7 + 1 unequal charges on the sphere S² with the Yukawa repulsion exp(−2r)/r

8 classical particles lie on the unit sphere in ℝ³: 7 of kind A with charge q = 1 and 1 of kind B with charge q = 10. A pair at chord distance r has the energy qq′ times exp(−2r)/r. Enclose the lowest total energy E₀.

Bounds are rounded outwards (lower ones down, upper ones up). Unless stated otherwise, gaps come from the printed bounds.

Write exp(−2r)/r as f(t), with t = x·y = 1 − r²/2. The zonal polynomials of S² are P₁ = t, P₂ = (3t² − 1)/2, P₃ = (5t³ − 3t)/2, P₄ = (35t⁴ − 30t² + 3)/8, … By the addition theorem, Σ_ij z_i z_j P_k(t_ij) ≥ 0 for any weights z.

First take z = q. Then any h = Σ c_k P_k ≤ f with c₁, c₂, … ≥ 0 gives E₀ ≥ [289c₀ − 107h(1)]/2, as Σq = 17 and Σq² = 107. That is the Delsarte–Yudin problem for M = 289/107 ≈ 2.701 equal particles. If their low multipoles vanished, a particle's partners would have Σ t^j = M⟨t^j⟩ − 1, with the uniform average ⟨t^j⟩, that is −1, −0.0997, … The best h of degree m touches f at the nodes t of their Gauss or Radau rule, with weights w, and proves 53.5 Σ w f. The table uses the unrounded t and w.
m | t (w) | f(t) | lower bound
1 | −0.588 (1.7) | 0.01589 | 1.44

A single h touches f at the same t for all pairs, whatever their charges. Instead give pairs of the kinds a and b their own h_ab = c_ab + Σ G_k[a, b] P_k ≤ f. If the matrices G_k are positive semidefinite, each multipole term T_k = ½ Σ_ij q_i q_j G_k[a_i, a_j] P_k(t_ij) is nonnegative, and E is a constant plus Σ_pairs qq′(f − h_ab) + Σ T_k. A certificate of degree 3, checked in interval arithmetic, is
h_AA = 0.088182 + 0.15672 P₁ + 0.10687 P₂ + 0.04775 P₃
h_AB = 0.042929 + 0.04594 P₁ + 0.00871 P₂ − 0.00345 P₃
The lone B has no pair of its own, and G_k[B, B] = 0.01347, 0.00071, 0.00025. The G_k pass an exact positivity test, with determinants 5.3×10⁻⁷, 1.4×10⁻⁸, 3.5×10⁻⁸. The constant is qq′c_ab for each pair, less ½q² Σ_k G_k[a, a] for each particle:
E₀ ≥ 21 × 0.088182 + 70 × 0.042929 − 3.5 × 0.31134 − 50 × 0.01443 = 3.045662.

Semidefinite programs give the best certificates. The middle columns are the dual optimum's nearest shell with at least 0.05 partners, as t (partners), and are uncertified.
degree | A around A | A around B | lower bound | seconds
1 | 0.066 (6) | −0.447 (7) | 2.369 | 0.04
2 | 0.304 (4.97) | −0.461 (7) | 2.768 | 0.06
3 | 0.398 (3.84) | −0.281 (5.66) | 3.046 | 0.09
4 | 0.433 (3.48) | −0.266 (5.43) | 3.0938 | 0.1
7 | 0.433 (3.48) | −0.266 (5.43) | 3.0938 | 0.2
14 | 0.435 (3.46) | −0.268 (5.45) | 3.0943 | 0.4

The best of 800 numerical descents (point group C6v) has its nearest pairs in these ranges (up to four in a row).
pairs | t (partners) | energy of all such pairs
A around A | 0.55 (1.71), 0.31 (1.71), −0.36 (1.71), −0.81 (0.86) | 1.5965
A around B | −0.31 (6), −1 (1) | 1.5511
So 3.0943 ≤ E₀ ≤ 3.1476. Relative to the upper bound, the gap is 54% with a single h of degree 1, and with matrices 25% at degree 1, 12% at 2, 3.2% at 3, 1.7% at 4, 1.7% at 7 and 1.7% at 14.

From unrounded values, the last gap comes from f − h on AA pairs (68%), T₃ (16%), T₂ (11%) and other terms, each no larger (5% in all). In the degree-14 certificate, the top eigenvectors of G₁, G₂, …, times the charges, weight a B 2.92, 0.84, −0.84, −1.56 times as much as an A, against the charge ratio 10.